Delsarte–Yudin bounds for 11 pure states on ℂP² with the double-Gaussian potential exp(−4r²) − 0.5 exp(−12r²)

N = 11 pure states of a system with 3 levels act as classical particles. Unit vectors x and y have the distance r = √(1 − |⟨x,y⟩|²). The energy E sums exp(−4r²) − 0.5 exp(−12r²) over all 55 pairs, and E₀ is its minimum. Particles may coincide.

Bounds, including those on the energy's second difference in N, are rounded outwards (lower ones down, upper ones up). Gaps and the slack on the trial come from the printed bounds.

Write exp(−4r²) − 0.5 exp(−12r²) as f(t), with t = |⟨x,y⟩|². The zonal polynomials of ℂP² are P₁ = (3t − 1)/2, P₂ = (10t² − 8t + 1)/3, P₃ = (35t³ − 45t² + 15t − 1)/4, P₄ = (126t⁴ − 224t³ + 126t² − 24t + 1)/5, P₅ = (462t⁵ − 1050t⁴ + 840t³ − 280t² + 35t − 1)/6, … By the addition theorem, each structure factor S_k = 1 + (2/11) Σ_pairs P_k(t) is a sum of squares. For h = Σ c_k P_k,
E = 60.5 c₀ − 5.5 h(1) + Σ_pairs (f − h) + 5.5 Σ_(k≥1) c_k S_k,
so E₀ ≥ 60.5 c₀ − 5.5 h(1) if h ≤ f and c₁, c₂, … ≥ 0. Numerically f = 0.107 + 0.295 P₁ + 0.225 P₂ + 0.0486 P₃ − 0.0460 P₄ − 0.0575 P₅ − 0.0387 P₆ + … The negative P₄ term rules out h = f.

Linear programs find h, and interval arithmetic proves h ≤ f. The dual optimum (uncertified) gives a particle w partners at each contact point t, and its first negative S_k shows the least degree worth trying next.
degree | t (w) with w ≥ 0.01 | f(t) | lower bound | next S_k ≤ −0.002 (k ≤ 20) | seconds
1 | 0.267 (10) | 0.053 | 2.922 | S₂ = −0.41 | 0.04
2 | 0 (1.5), 0.313 (8.5) | 0.018, 0.064 | 3.1419 | – | 0.05

The best of 300 descents has, numerically, 2 kinds of site (8 + 3). Its pairs lie at t = 0 (×3), 1/9 (×12), 1/3 (×40), where f = 0.01831, 0.02855, 0.06932. Its S_k start 0, 0.0056, 1.5, 1.3, 0.59, 1.0. Its verified energy gives 3.1419 ≤ E₀ ≤ 3.1703. Random positions average 5.863, so the correlation energy (the amount that the upper bound saves) is 2.693. Relative to the correlation energy, the gap is 9.2% at degree 1 and 1.1% at 2.

A short certificate is exactly
h = 0.0885 + 0.21 P₁ + 0.104 P₂,
with h ≤ f proved on 8 subintervals. It has h(1) = 0.4025 against f(1) = 0.5, so E₀ ≥ 3.1405. Its slack on the trial is 0.0298. From unrounded values, S₂ supplies 10.8% of that. The table shares out the rest, assigning the trial's pairs to the nearest local minimum of f − h.
t | P₁, P₂ | f | h | pairs | share of slack
0 | −0.5, 0.333 | 0.0183 | 0.0182 | 15 | 79.1%
0.313 | −0.031, −0.175 | 0.0639 | 0.0639 | 40 | 10.1%
1 | 1, 1 | 0.5000 | 0.4025 | 0 | 0%

The same h gives E₀ ≥ 0.04425N² − 0.20125N for every N.
N | lower | upper
9 | 1.7730 | 1.7902
10 | 2.4125 | 2.4453
11 | 3.1405 | 3.1703
12 | 3.95700 | 3.96280
13 | 4.8620 | 4.9474
With the best bounds for 11, this puts E₀(12) − 2E₀(11) + E₀(10) between 0.028 and 0.125.